Ground-state bootstrap of three planar rotors with cosine coupling

The angles φⱼ have period 2π, and nⱼ = −i ∂/∂φⱼ has no cut-off. H = n₁² + n₂² + n₃² + V, with
  V = −cos 2φ₁ + 2 cos(φ₁ + φ₂) + 4 cos(φ₁ + φ₃) − cos 2φ₂ + 4 cos(φ₂ − φ₃) − cos 2φ₃.
Bound the ground energy E₀ on both sides.

Bounds are rounded outwards (lower ones down, upper ones up). Gaps and growth factors come from the printed numbers.

The ground state is invariant under (φ₁, φ₂, φ₃) → (−φ₁, −φ₂, −φ₃), (φ₁, φ₂, φ₃) → (φ₁ + π, φ₂ + π, φ₃ + π) and (φ₁, φ₂) → (−φ₂, −φ₁). For an angle θ, write i[H, θ] = 2κm with [θ, m] = i, and V′ = i[m, V]. The stationarity of m sin tθ is the recursion 2κt⟨m cos tθ m⟩ = ⟨V′ sin tθ⟩ − ½κt³⟨cos tθ⟩. For instance, at t = 1:
  θ = 2φ₁: κ = 4, m = 0.5n₁, V′ = sin 2φ₁ − sin(φ₁ + φ₂) − 2 sin(φ₁ + φ₃)
    ⟨m cos θ m⟩ = (1 − 4⟨cos 2φ₁⟩ − 2⟨cos(φ₁ − φ₃)⟩ − ⟨cos(φ₁ − φ₂)⟩ − ⟨cos 4φ₁⟩ + ⟨cos(3φ₁ + φ₂)⟩ + 2⟨cos(3φ₁ + φ₃)⟩)/16
  θ = φ₁ + φ₂: κ = 2, m = 0.5n₁ + 0.5n₂, V′ = sin 2φ₁ − 2 sin(φ₁ + φ₂) − 2 sin(φ₁ + φ₃) + sin 2φ₂ − 2 sin(φ₂ − φ₃)
    ⟨m cos θ m⟩ = −0.25 − 0.25⟨cos(φ₁ + φ₂)⟩ − 0.25⟨cos(φ₁ + φ₃)⟩ + 0.25⟨cos(φ₁ − φ₂)⟩ − 0.25⟨cos(φ₂ − φ₃)⟩ − 0.125⟨cos(3φ₁ + φ₂)⟩ + 0.25⟨cos(2φ₁ + 2φ₂)⟩ + 0.25⟨cos(2φ₁ + φ₂ + φ₃)⟩ − 0.125⟨cos(φ₁ + 3φ₂)⟩ + 0.25⟨cos(φ₁ + 2φ₂ − φ₃)⟩

For a real periodic F, H is the local energy ε = (H exp F)/exp F plus a positive form in the operators ∂ⱼ − ∂ⱼF. Take
  F = 0.2 cos 2φ₁ − 0.2 cos(φ₁ + φ₂) − 0.6 cos(φ₁ + φ₃) + 0.2 cos 2φ₂ − 0.6 cos(φ₂ − φ₃) + 0.2 cos 2φ₃
  ∂₁F = −0.4 sin 2φ₁ + 0.2 sin(φ₁ + φ₂) + 0.6 sin(φ₁ + φ₃)
  ∂₂F = 0.2 sin(φ₁ + φ₂) − 0.4 sin 2φ₂ + 0.6 sin(φ₂ − φ₃)
  ∂₃F = 0.6 sin(φ₁ + φ₃) − 0.6 sin(φ₂ − φ₃) − 0.4 sin 2φ₃
  ε = −1 − 0.2 cos 2φ₁ + 1.24 cos(φ₁ + φ₂) + 2.68 cos(φ₁ + φ₃) + 0.48 cos(φ₁ − φ₃) + 0.16 cos(φ₁ − φ₂) − 0.2 cos 2φ₂ + 0.48 cos(φ₂ + φ₃) + 2.68 cos(φ₂ − φ₃) − 0.2 cos 2φ₃ + 0.08 cos 4φ₁ − 0.08 cos(3φ₁ + φ₂) − 0.24 cos(3φ₁ + φ₃) + 0.04 cos(2φ₁ + 2φ₂) + 0.12 cos(2φ₁ + φ₂ + φ₃) + 0.36 cos(2φ₁ + 2φ₃) − 0.08 cos(φ₁ + 3φ₂) + 0.12 cos(φ₁ + 2φ₂ − φ₃) − 0.24 cos(φ₁ + 3φ₃) + 0.36 cos(φ₁ − φ₂ + 2φ₃) + 0.08 cos 4φ₂ − 0.24 cos(3φ₂ − φ₃) + 0.36 cos(2φ₂ − 2φ₃) − 0.24 cos(φ₂ − 3φ₃) + 0.08 cos 4φ₃
A sum of squares proves ε ≥ −5.1, so E₀ ≥ −5.1.

At level L, an operator O combines products of up to L of V's exponentials, and of up to L − 1 with one nⱼ. Every state has ⟨O†O⟩ ≥ 0, and the ground state is stationary and has ⟨O†[H, O]⟩ ≥ 0 too. The least and greatest ⟨H⟩ that they allow bound E₀, by exactly checked semidefinite duals. The gap is from the lower bound to the best trial energy, relative to the energy gained from V, −E₀ ≈ 4.05.

L | operators | lower, from ⟨O†O⟩ alone | lower | upper | gap | seconds
1 | 16 | −4.64 | −4.48 | none | 0.11 | 0.1
2 | 106 | −4.087 | −4.062 | −0.91 | 0.0032 | 10

Trial states give E₀ ≤ −3.72 (a product state) and E₀ ≤ −4.049 (all |nⱼ| ≤ 9). With constraints left out at level 2:

restriction | lower | distance from the best trial energy grows by
no exponential multiplies an nⱼ | −4.140 | ×7.0
no product of two exponentials | −4.134 | ×6.5
no new operator uses φ₁ + φ₂ | −4.073 | ×1.8

The constraints bound other means too. The last two columns are uncertified.

mean of | certified at level 2, with ⟨H⟩ ≤ the trial energy | an optimum of ⟨O†O⟩ ≥ 0 at level 1 | product state
cos(φ₁ + φ₂) | [0.542, 0.602] | 0.46 | 0.67
cos(φ₁ + φ₃) | [−0.751, −0.722] | −0.71 | −0.72
cos 2φ₁ | [0.374, 0.408] | 0.45 | 0.47
n₁² | [0.515, 0.581] | 0.40 | 0.63

The mean of 2 cos(φ₁ + φ₂) is provably positive, so that term is frustrated. The harmonic approximation min V + ½Σω, with min V ≈ −9 and ω ≈ 2.83, 2.83, 5.66, gives −3.34, which is provably too high.